Moment hierarchy for the spin-1/2 Heisenberg model on a 1/8-depleted diamond lattice, J = (0.5, 1)

Spins 1/2 sit on an infinite diamond lattice with 1/8 of its sites removed. Its 3D cell has seven sites (A1, A2, B, C1 to C4), and C4(0,−1,0) is C4 shifted by (0,−1,0) cells. Each cell's twelve bonds form two symmetry classes:
class 1, J₁ = 0.5: A1–C1, A1–C2, A1–C3, A1–C4(0,−1,0), A2–C1(1,0,0), A2–C2(1,1,0), A2–C3, A2–C4 (making sheets)
class 2, J₂ = 1: B–C1, B–C2(1,0,1), B–C3(0,0,1), B–C4 (making four-arm stars)
H = Σ J Sᵢ·Sⱼ counts each bond once, with ħ = 1. Bound the ground-state energy per site, e.

Bounds and proved ranges are rounded outwards (lower ends down, upper ends up). Gaps and percentages come from the printed numbers.

Let c₁, c₂ be the means of ⟨S·S⟩ over each class. Then e = (4/7)c₁ + (4/7)c₂. Squares give a first bound. Their four-spin terms cancel by S×S = iS, and an unbonded pair is given its extreme S·S.
Let S be A1's spin, and L₁ the sum over C1, C2, C3, C4(0,−1,0). For U = −3S − 0.5 L₁ + iS×L₁ and V = 1.5 + S·L₁,
  0 ≤ U†·U + V² = 9 + 10S·L₁ + L₁².
On average S·L₁ = 4c₁ and L₁² ≤ 6, so 40c₁ ≥ −15.
Let S be B's spin, and L₂ the sum over C1, C2(1,0,1), C3(0,0,1), C4. For U = −3S − 0.5 L₂ + iS×L₂ and V = 1.5 + S·L₂,
  0 ≤ U†·U + V² = 9 + 10S·L₂ + L₂².
On average S·L₂ = 4c₂ and L₂² ≤ 6, so 40c₂ ≥ −15.
Multiplying by 1/70 and 1/70 and adding gives e ≥ −0.4286.

Any state bounds e from above. These repeat a unit along the given cell vectors, perhaps with commuting or disjoint gates on top, so that interval arithmetic can evaluate them on the infinite lattice.
optimized unit | repeated by | e ≤
seven unentangled spins | (1,0,0) (0,1,0) (0,0,1) | −0.2857
seven spins with 12 commuting gates exp(−iθSᶻSᶻ), one a bond, in local axes | (1,0,0) (0,1,0) (0,0,1) | −0.3806
one 14-site cluster | (1,0,0) (1,−1,1) (0,1,1) | −0.3632
one 14-site cluster joined by three 4-site gates | (1,0,0) (1,−1,1) (0,1,1) | −0.3841

The matrix ⟨P†Q⟩ over any list of operators is positive semidefinite in every state. A ground state averaged over symmetries keeps its energy, so entries can be equated under translations and 8 point operations, and many vanish or coincide by spin symmetries and time reversal. Optimizing over the remaining entries, or moments, is a semidefinite program, whose dual certificate is verified in interval arithmetic. Lists are centred on A1, B and C1, with 1 included, and reach is the sum of an operator's sites' distances from the centre, in bonds. For example, with A1, C1, C2 as sites 0 to 2, the matrix's real part, summed over components, includes
P \ Q | S₀ | S₁ | S₂ | iS₀×S₁ | iS₀×S₂
S₀ | 3/4 | c₁ | c₁ | −c₁ | −c₁
S₁ | c₁ | 3/4 | ⟨S₁·S₂⟩ | c₁ | 0
S₂ | c₁ | ⟨S₁·S₂⟩ | 3/4 | 0 | c₁
iS₀×S₁ | −c₁ | c₁ | 0 | 3/8 − (1/2)c₁ | (1/2)⟨S₁·S₂⟩
iS₀×S₂ | −c₁ | 0 | c₁ | (1/2)⟨S₁·S₂⟩ | 3/8 − (1/2)c₁

rung | operators added (how many at each centre) | moments | e ≥ | relative gap to −0.3841 | uncertified c₁, c₂ | seconds
1 | Sᵢ to reach 1 (5+5+4) | 8 | −0.8572 | 123% | −0.75, −0.75 | <0.1
2 | Sᵢ to reach 3 (33+33+28) | 101 | −0.8572 | 123% | −0.75, −0.75 | <0.1
3 | Sᵢ·Sⱼ on bonds to reach 3 (12+12+12) | 135 | −0.5715 | 49% | −0.50, −0.50 | <0.1
4 | Sᵢ×Sⱼ on bonds to reach 5 (36+36+30) | 431 | −0.4217 | 9.8% | −0.36, −0.38 | 0.1
5 | rank-2 SᵢSⱼ on bonds to reach 3 (12+12+12) | 431 | −0.4217 | 9.8% | −0.36, −0.38 | 0.1
6 | products of spins two steps apart to reach 2 (42+42+36) | 900 | −0.4099 | 6.7% | −0.35, −0.36 | 0.5
7 | three-spin products to reach 3 (56+56+48) | 1209 | −0.4049 | 5.4% | −0.35, −0.36 | 1
8 | Sᵢ to reach 4 (63+61+61); Sᵢ·Sⱼ on bonds to reach 5 (36+36+30); Sᵢ×Sⱼ on bonds to reach 7 (72+72+72); rank-2 SᵢSⱼ on bonds to reach 5 (36+36+30); three-spin products to reach 5 (72+72+84) | 4072 | −0.4024 | 4.8% | −0.34, −0.36 | 31
Rank 2 is the symmetric traceless part of the tensor product, and pairs two steps apart get all three products. Three-spin products live on connected triples, as Sᵢ(Sⱼ·Sₖ) and Sᵢ·(Sⱼ×Sₖ). The levels of a three-arm star require 2c₁ + c₂ ≥ −1.25, but rungs 1, 2 and 3 have −2.25, −2.25 and −1.50. Rung 4 has −1.10.

Starting from rung 7's −0.4049, each group of operators is either dropped or extended by one shell, and the extensions' gains were used to choose rung 8:
operators | e ≥ if dropped | next reach (how many) | moments | e ≥ if extended
Sᵢ | −0.4092 | 4 (63+61+61) | 1848 | −0.4046
Sᵢ·Sⱼ on bonds | −0.4049 | 5 (36+36+30) | 1449 | −0.4049
Sᵢ×Sⱼ on bonds | −0.4138 | 7 (72+72+72) | 2121 | −0.4030
rank-2 SᵢSⱼ on bonds | −0.4049 | 5 (36+36+30) | 1449 | −0.4049
products of spins two steps apart | −0.4062 | 4 (138+138+126) | 2778 | −0.4036
three-spin products | −0.4099 | 5 (72+72+84) | 2200 | −0.4039
Dropping Sᵢ×Sⱼ on bonds costs most, 0.0089 or 43% of that rung's gap. Of the extensions that were run, that of Sᵢ×Sⱼ on bonds gains most, 0.0019 or 9.1% of that rung's gap. Adding Sᵢ·Sⱼ on bonds gained 0.2857 at first, but none of that is lost by dropping them now.

Rung 8 raises the −0.4286 worked out above to −0.4024, with a separate certificate that isn't printed. So −0.4024 ≤ e ≤ −0.3841, which is 0.0984 to 0.1167 below the unentangled state's −0.2857. Quantum Monte Carlo on 1008 sites at temperature 1/40 gives an uncertified −0.3919 ± 0.0001, 57% of the way from the lower bound to the upper. Minimizing and maximizing a mean under rung 7 and e ≤ −0.3841 bounds it too.
symmetry-averaged mean | rung 8, uncertified | best trial state | proved range
c₁ | −0.344 | −0.317 | −0.362 to −0.297
c₂ | −0.360 | −0.355 | −0.375 to −0.310
S·S on A1–A2 (2 steps) | 0.193 | not run | ≥ 0.009
S·S on A1–B (2 steps) | 0.179 | not run | 0.067 to 0.234
S·S on A1–C4 (3 steps) | −0.196 | not run | −0.329 to −0.006
S·S on A1–C1(1,0,0) (3 steps) | −0.184 | not run | −0.345 to 0.103
S·S on A1–A1(1,0,0) (4 steps) | 0.176 | not run | not run

At other values of J₁, rung 7 and a state with commuting gates, its repeating unit and angles chosen afresh for each row, give these bounds, beside the rung's uncertified means:
J₁ | e ≥ | e ≤ | relative gap | c₁ | c₂ | S·S on A1–A2
−0.1 | −0.2402 | −0.2375 | 1.1% | 0.23 | −0.37 | 0.25
0.1 | −0.2496 | −0.2408 | 3.7% | −0.32 | −0.37 | 0.22
0.3 | −0.3261 | −0.3085 | 5.7% | −0.34 | −0.37 | 0.20
0.7 | −0.4847 | −0.4545 | 6.6% | −0.35 | −0.36 | 0.19
0.9 | −0.5650 | −0.5294 | 6.7% | −0.35 | −0.35 | 0.19
1.3 | −0.7266 | −0.6812 | 6.7% | −0.35 | −0.35 | 0.18